Grand potential of free fermions on the trilayer square lattice with two types of bond at T = 1/2

The infinite trilayer square lattice has sites A, B and C in each cell (r₁,r₂). With a bare letter meaning cell 0, the bonds of type 1 are the translates of A–A(1,0), A–A(0,1), A–B, B–C, C–C(1,0) and C–C(0,1); those of type 2 are the translates of B–B(1,0) and B–B(0,1). Spinless fermions hop with the one-particle matrix h, whose elements are −2 on type 1 and −1 on type 2, with site energies −1 on A, C and 1 on B measured from the chemical potential. With Boltzmann's constant 1, bound W = −1/6 − T ln 2 − Ω, where Ω is the grand potential per site.

Bounds are rounded outwards (lower ones down, upper ones up), and the gaps between them come from the printed numbers.

Over h's eigenvalues ε, Ω = ⟨ε⟩/2 − T⟨ln 2cosh(ε/2T)⟩. So W is the mean of g(x) = (1/2) ln cosh(√x) over the spectrum of x = h². As a sum of T ln(1 + x/ν²) over Matsubara frequencies ν, g has derivatives of alternating sign. The absolute entries of h map the site weights (4, 3, 4) to (42, 31, 42), at most 21/2 times as much, so x ≤ 441/4.

Summing the squares in a row of hᵏ gives the diagonal of h²ᵏ.
At A and C, h²: 5×2² + 1² = 21; h⁴: 21² + 4×8² + 4×6² + 9×4² = 985; h⁶: 4×98² + 74² + 53² + 4×28² + 12×24² + 4×20² + 4×14² + 4×12² + 4×8² + 4² + 4×2² = 59997; h⁸: 985² + 4×568² + 4×378² + 4×348² + 4×328² + 312² + 4×136² + 12×96² + 8×90² + 4×68² + 8×64² + 48² + 8×32² + 4×30² + 4×24² + 4×16² + 4×12² = 4162993.
At B, h²: 2×2² + 5×1² = 13; h⁴: 13² + 8×6² + 8×2² + 4×1² = 493; h⁶: 2×74² + 4×44² + 8×28² + 21² + 8×14² + 4×6² + 12×3² + 8×2² + 4×1² = 27265; h⁸: 493² + 8×378² + 4×212² + 4×110² + 16×90² + 4×72² + 2×48² + 8×30² + 8×24² + 16×12² + 4×6² + 12×4² + 4×1² = 1783693.

For k = 0, 1, …, the moments mₖ = ⟨xᵏ⟩ begin 1, 55/3, 821, 147259/3, 3369893, 753728755/3, 19812163057. The means of (441/4 − x)xᵏ begin 1103/12, 4801/4, 497147/12, 8167501/4, 1443453419/12, 31549474757/4.

A Gauss, Radau or Lobatto rule replaces the spectrum by a few weighted nodes with the same moments up to order K, fixing none, one or both ends of x's range as nodes. The others are the roots of a polynomial that is orthogonal under the weight which vanishes at those ends. The rule integrates a Hermite interpolant of g, whose remainder has one sign, so rules with a node at 0 give lower bounds and the others upper bounds.
K = 1: Lobatto gives 0.8337 g(0) + (220/1323) g(441/4), so W ≥ 0.815.
   Gauss gives g(55/3), so W ≤ 1.795.
K = 2: Radau gives 0.5906 g(0) + 0.4094 g(2463/55), so W ≥ 1.227.
   Radau gives 0.94572 g(13.058) + 0.054277 g(441/4) ≈ 1.3813 + 0.2661, so W ≤ 1.648.
K = 3: Lobatto gives 0.51831 g(0) + 0.4591495 g(34.51691) + 0.022539 g(441/4) ≈ 0 + 1.1896 + 0.1105, so W ≥ 1.300.
   Gauss, from the roots of 1091x² − 76578x + 508219, gives 0.8028 g(7.421) + 0.1972 g(62.77) ≈ 0.817 + 0.713, so W ≤ 1.530.
K = 4: Radau, from the roots of 508219x² − 48333357x + 803731574, gives 0.4166 g(0) + 0.4721 g(21.48) + 0.1113 g(73.62) ≈ 0 + 0.930 + 0.439, so W ≥ 1.369.
   Radau, from the roots of x² − 58.274x + 310.22, gives 0.7457 g(5.926) + 0.2439 g(52.35) + 0.01041 g(441/4) ≈ 0.652 + 0.798 + 0.051, so W ≤ 1.501.

Gaps are relative to the last row's midpoint, W ≈ 1.44, and some odd K are skipped.
K | W ≥ | W ≤ | gap/W
5 | 1.390 | 1.473 | 5.8%
6 | 1.410 | 1.463 | 3.7%
7 | 1.418 | 1.453 | 2.4%
8 | 1.425 | 1.448 | 1.6%
10 | 1.431 | 1.442 | 0.76%
12 | 1.4339 | 1.4386 | 0.33%
14 | 1.4351 | 1.4374 | 0.16%
16 | 1.4357 | 1.4368 | 0.076%
18 | 1.43597 | 1.43649 | 0.036%
20 | 1.43610 | 1.43636 | 0.018%
These rules and 20 exact moments took 0.3 s. The high-temperature series begins 55/12 − 821/24 + 147259/270 − 57288181/5040 ≈ −10851, with growing terms. At K = 8, knowing only x ≤ 441/2 gives W ≤ 1.451, and having no ceiling W ≤ 1.453, which multiply the gap by 1.1 and 1.2.

Now reverse the hopping's sign on the A–A(0,1) and C–C(0,1) bonds.
At A and C, h²: 5×2² + 1² = 21; h⁴: 21² + 4×8² + 2×6² + 9×4² + 2×2² = 921; h⁶: 2×98² + 2×90² + 58² + 53² + 12×24² + 2×20² + 2×14² + 10×12² + 4×8² + 4×6² + 4² + 2×2² = 51549.
At B, h²: 2×2² + 5×1² = 13; h⁴: 13² + 4×6² + 12×2² + 4×1² = 365; h⁶: 2×58² + 2×44² + 21² + 4×14² + 10×12² + 12×6² + 12×3² + 4×2² + 4×1² = 13825.
The moments become 1, 55/3, 2207/3, 116923/3, 2415525, 495881075/3, …, first differing at m₂. With the same K for both models, it takes K = 7 to prove that this lowers Ω, by W ≥ 1.454 against the old bound, W ≤ 1.453.